Ground-state bootstrap of coupled anharmonic modes

On the whole of ℝ³, with ħ = 1, H = ½(p_x² + p_y² + p_z²) + V and
  V = x² + x⁴ + 0.5y² − 0.5z² + z⁴ + 2xz² + xz³ − 0.5yz.
Bound the ground energy E₀ on both sides.

Bounds, including derived ones, are rounded outwards (lower ones down, upper ones up). Widths, growth factors and percentages come from the printed numbers.

The partial derivatives of V are
  V_x = 4x³ + z³ + 2z² + 2x
  V_y = y − 0.5z
  V_z = 3xz² + 4z³ + 4xz − 0.5y − z
Stationarity, ⟨[H, O]⟩ = 0, gives
  O = xp_x: ⟨p_x²⟩ = 4⟨x⁴⟩ + ⟨xz³⟩ + 2⟨xz²⟩ + 2⟨x²⟩
  O = yp_y: ⟨p_y²⟩ = ⟨y²⟩ − 0.5⟨yz⟩
  O = zp_z: ⟨p_z²⟩ = 3⟨xz³⟩ + 4⟨z⁴⟩ + 4⟨xz²⟩ − 0.5⟨yz⟩ − ⟨z²⟩
  O = p_x: 4⟨x³⟩ + ⟨z³⟩ + 2⟨z²⟩ + 2⟨x⟩ = 0
  O = p_y: ⟨y⟩ − 0.5⟨z⟩ = 0
So E₀ = ⟨ε⟩, with ε = 3x⁴ + 3xz³ + 3z⁴ + 5xz² + 2x² + y² − yz − z².

Every state has ⟨O†O⟩ ≥ 0, and the ground state also has ⟨O†[H, O]⟩ ≥ 0, as O cannot lower its energy. For O = ∂_x + W, with a polynomial W, these are ⟨P⟩ ≥ 0 and ⟨N⟩ ≥ 0, where
  P = xV_x + W² − W_x, N = ½V_xx − 2WV_x + 0.5|∇W|², and likewise in the other variables.

From below:
  O = ∂_x + 0.19 + 1.3x + 0.11y + 0.52z − 0.85x² + 0.37xz + 0.83z²: P₁ = 4.7225x⁴ − 0.629x³z − 1.2741x²z² + 1.6142xz³ + 0.6889z⁴ − 2.21x³ − 0.187x²y + 0.078x²z + 0.0814xyz + 4.5428xz² + 0.1826yz² + 0.8632z³ + 3.367x² + 0.286xy + 1.4926xz + 0.0121y² + 0.1144yz + 0.5858z² + 2.194x + 0.0418y − 0.1724z − 1.2639
  O = ∂_y − 0.14 + 0.07x + 0.94y − 0.41z + 0.06xz + 0.11z²: P₂ = 0.0036x²z² + 0.0132xz³ + 0.0121z⁴ + 0.0084x²z + 0.1128xyz − 0.0338xz² + 0.2068yz² − 0.0902z³ + 0.0049x² + 0.1316xy − 0.0742xz + 1.8836y² − 1.2708yz + 0.1373z² − 0.0196x − 0.2632y + 0.1148z − 0.9204
  O = ∂_z − 0.33 + 0.66x − 0.32y + 0.52z − 0.3x² + 0.29xz + 0.62z²: P₃ = 0.09x⁴ − 0.174x³z − 0.2879x²z² + 3.3596xz³ + 4.3844z⁴ − 0.396x³ + 0.192x²y + 0.0708x²z − 0.1856xyz + 5.12xz² − 0.3968yz² + 0.6448z³ + 0.6336x² − 0.4224xy + 0.495xz + 0.1024y² − 0.8328yz − 1.1388z² − 0.7256x + 0.2112y − 1.5832z − 0.4111
  ε − 0.5P₁ − 0.5P₂ − 0.5P₃ = 0.59375x⁴ + 0.4015x³z + 0.7792x²z² + 0.5065xz³ + 0.4573z⁴ + 1.303x³ − 0.0025x²y − 0.0786x²z − 0.0043xyz + 0.1855xz² + 0.0037yz² − 0.7089z³ − 0.00275x² + 0.0024xy − 0.9567xz + 0.00095y² − 0.0054yz − 0.79215z² − 0.7244x + 0.0051y + 0.8204z + 1.2977
This equals 0.6 + vᵀGv, where the positive pivots of G's Gaussian elimination show that it is a sum of squares:
  v = (z², y, xz, x², z, x, 1), G = [0.4573, 0.00185, 0.25325, 0.303, −0.35445, 0.277, −0.541; 0.00185, 0.00095, −0.00215, −0.00125, −0.0027, 0.0012, 0.00255; 0.25325, −0.00215, 0.1732, 0.20075, −0.18425, 0.155, −0.313; 0.303, −0.00125, 0.20075, 0.59375, −0.1943, 0.6515, −0.401; −0.35445, −0.0027, −0.18425, −0.1943, 0.28985, −0.16535, 0.4102; 0.277, 0.0012, 0.155, 0.6515, −0.16535, 0.79925, −0.3622; −0.541, 0.00255, −0.313, −0.401, 0.4102, −0.3622, 0.6977], pivots ≈ 0.46, 9.4×10⁻⁴, 0.022, 0.36, 0.0084, 0.010, 0.023
Hence E₀ ≥ 0.6.

Give weight 1 to x and z and weight 2 to y and each momentum. Both conditions, for all O up to a total weight, and stationarity, for products of two such O, form a semidefinite program in the moments. Its least and greatest ⟨H⟩ bound E₀, and its duals are checked exactly. The width between the bounds is relative to the zero-point energy, E₀ − min V ≈ 4.55.

constraints | free moments | lower | upper | width | seconds
⟨V⟩ with position moments only | 21 | −3.1932 | none | — | 0.02
weight 2, without ⟨O†[H, O]⟩ ≥ 0 | 17 | 0.69 | none | — | 0.03
weight 2 (10 operators) | 23 | 0.69 | 2.31 | 0.36 | 0.06
weight 3 (22 operators) | 70 | 1.315 | 1.64 | 0.071 | 0.4
weight 4 (49 operators) | 141 | 1.35952 | 1.3635 | 8.7×10⁻⁴ | 5
weight 5 (91 operators) | 304 | 1.3597397 | 1.3597500 | 2.3×10⁻⁶ | 61

Trial states give E₀ ≤ 1.96 (Hartree product) and E₀ ≤ 1.3597417 (24 oscillator states a variable). The bootstrap's upper bound passes the first at weight 3.

With constraints left out at weight 3, each bound's distance from the opposite end of the best interval, [1.3597397, 1.3597417], grows by the factor in brackets:

restriction | lower | upper
momenta appear in no product | 1.283 (×1.7) | 2.27 (×3.2)
no O above weight 2 mixes variables | 1.18 (×4.0) | 1.86 (×1.8)
⟨O†[H, O]⟩ ≥ 0 only to weight 2, stationarity kept | 0.69 (×15) | 2.31 (×3.4)
⟨O†O⟩ only to weight 2 | 1.08 (×6.3) | 2.12 (×2.7)
no O of weight 3 acts on y | 1.312 (×1.1) | 1.66 (×1.1)

The same constraints bound other means. The further columns are uncertified.

mean of | certified at weight 3 | a loose optimum at weight 2, without ⟨O†[H, O]⟩ ≥ 0 | Hartree product state
x | [−1.06, −0.43] | −0.65 | −1.11
y | [0.26, 0.74] | 0.28 | 0.77
z | [0.52, 1.48] | 0.56 | 1.54
x² | [0.59, 1.38] | 0.98 | 1.36
y² | [0.68, 1.10] | 0.87 | 1.09
z² | [1.0, 2.6] | 1.93 | 2.51
xz | [−1.8, −0.5] | −1.13 | −1.71
yz | [0.39, 1.21] | 0.80 | 1.18
x⁴ | [1.0, 2.9] | 1.91 | 2.44

The covariance of x and z is in [−1.6, 1.1], which leaves its sign open. A Gaussian with variances 0.22, 0.5 and 0.33, centred at (−0.15, 0.04, 0.07), gives E₀ ≤ 1.923, above the best upper bound by 12% of the zero-point energy. The harmonic approximation min V + ½Σω, with min V ≈ −3.193 and ω ≈ 0.98, 2.42, 6.83, gives 1.922, which is provably too high.